Weighted clusters for the SU(6) Heisenberg model on the plaquette square lattice, J = (1, 0.4)

SU(6) spins, each with six colours, sit on the infinite plaquette square lattice. Its 2D cell has four sites (A1 to A4), and A2(0,−1) is A2 shifted by (0,−1) cells. Each cell's eight bonds form two symmetry classes:
class 1, J₁ = 1: A1–A2, A1–A4, A2–A3, A3–A4 (making squares)
class 2, J₂ = 0.4: A1–A2(0,−1), A1–A4(−1,0), A2–A3(−1,0), A3–A4(0,1) (making squares)
H = Σ J Pᵢⱼ counts each bond once. Pᵢⱼ swaps two sites' colours. Bound the ground-state energy per site, e.

Bounds are rounded outwards (lower ones down, upper ones up), and a tiny safety margin can shift even round values. Gaps and percentages come from the printed numbers.

Let p₁, p₂ be the means of ⟨P⟩ over each class. Then e = p₁ + 0.4 p₂. The contents of Young diagrams with at most six rows show p₁ ≥ −1 on a bond and p₂ ≥ −1 on a bond. Multiplying by 1 and 0.4 and summing gives e ≥ −1.4000.

Any state bounds e from above. These repeat a unit along the given cell vectors, perhaps with commuting or disjoint gates on top, so that interval arithmetic can evaluate them on the infinite lattice.
optimized unit | repeated by | e ≤
four unentangled spins | (1,0) (0,1) | 10⁻⁶
two 4-site clusters | (1,1) (1,−1) | −0.95 + 10⁻⁶
two 4-site clusters joined by four 2-site gates | (1,1) (1,−1) | −0.9624

For Anderson's cluster bound, spread one cell's total couplings, 4 for p₁ and 1.6 for p₂, over the matching terms in a cluster, to make an operator W. Averaged over its symmetry copies, ⟨W⟩ = 4e in the ground state, so e ≥ λ/4 for its lowest eigenvalue λ. The weights can be tuned, and other terms added with weights that cancel over equivalent places, since neither changes that average. These are three of 20 clusters tried with tuned weights, each the best trade-off of bound and simplicity in its size range:
I, a square: A1, A2, A3(−1,0), A4(−1,0)
II, a square with four of its eight neighbours: A1, A2, A3(−1,0), A4(−1,0), A3, A4, A1(−1,0), A2(−1,0)
III, A1 with its four neighbours and four further sites: A1, A2(0,−1), A4(−1,0), A3(−1,−1), A2, A4, A3, A3(−1,0), A3(0,−1)

The table has certified lower bounds on e, with the number of free weights in brackets. The gap is from a row's best bound to the best trial state's energy, relative to 1.1957, that state's depth below the infinite-temperature energy 7/30.
cluster | sites | bonds by class | equal weights | tuned weights | added pair terms | added three-site terms | gap | seconds
I | 4 | 2+2 | −1.4001 | none free | none free | none free | 37% | <0.1
II | 8 | 8+2 | −1.2203 | −1.1986 (2) | none free | not run | 20% | 0.4
III | 9 | 6+6 | −1.2167 | −1.2069 (4) | −1.1945 (11) | not run | 19% | 2
On III, tuned weights close 3.9% of the gap from −1.2167 and added pair terms 4.9%.

Number the sites of II from 1 to 8. Each row's terms share its weight evenly.
for | terms | equal weight | mean in a ground state of that W | tuned weight
p₁ | 1–2, 3–4 | 1 | −0.974 | 1
p₁ | 1–6, 2–5, 3–8, 4–7 | 2 | −0.777 | 2.7
p₁ | 5–6, 7–8 | 1 | −0.984 | 0.3
p₂ | 1–4, 2–3 | 1.6 | −0.855 | 1.6
Equal weights let p₁ be −0.984 on 5–6 but −0.777 on the equivalent 1–6. Tuning gives these two terms the weights 0.15 and 0.68, and both means become −0.867 in a mixture of the tuned W's lowest states. For the Young diagrams [2,2,1,1,1,1], [3,1,1,1,1,1], [2,2,2,1,1], [2,2,2,2], [3,2,1,1,1], W's lowest levels are −4.7953, −4.6071, −4.3647, −4.2780, −4.1078, and no other sector goes below the least of them. With these rounded weights, interval Cholesky factorization proves W ≥ −4.7954, so e ≥ −1.1989. The table's −1.1986 comes from a separate certificate, with the weights tuned to seven decimals.

The best lower bound is the table's entry for III with added pair terms, whose certificate isn't printed. So −1.1945 ≤ e ≤ −0.9624, which is 0.9624 to 1.1945 below the unentangled state's 0.
uncertified mean | optimum of cluster III | best trial state | difference × coefficient in e
p₁ | −0.9819 | −0.9880 | −0.0061
p₂ | −0.5313 | 0.0639 | 0.2381
The last column adds up to 0.2320, which differs from cluster III's gap of 0.2321 owing to rounding.

Reusing cluster I, without added terms, at other values of J₂ gives these bounds, beside its uncertified means:
J₂ | e ≥ | p₁ | p₂
−0.2 | −1.1136 | −0.99 | 0.63
0 | −1.0001 | −1.00 | −0.17
0.2 | −1.2001 | −1.00 | −1.00
0.6 | −1.6001 | −1.00 | −1.00
0.8 | −1.8001 | −1.00 | −1.00
1.2 | −2.2001 | −1.00 | −1.00
Used as a trial state at another J₂, the original ground state has energy e + (p₂)(J₂ − 0.4), which can't be below that row's bound. Since e ≤ −0.9624, J₂ = 0 gives p₂ ≤ (−1.0001 + 0.9624)/(−0.4) ≤ 0.095.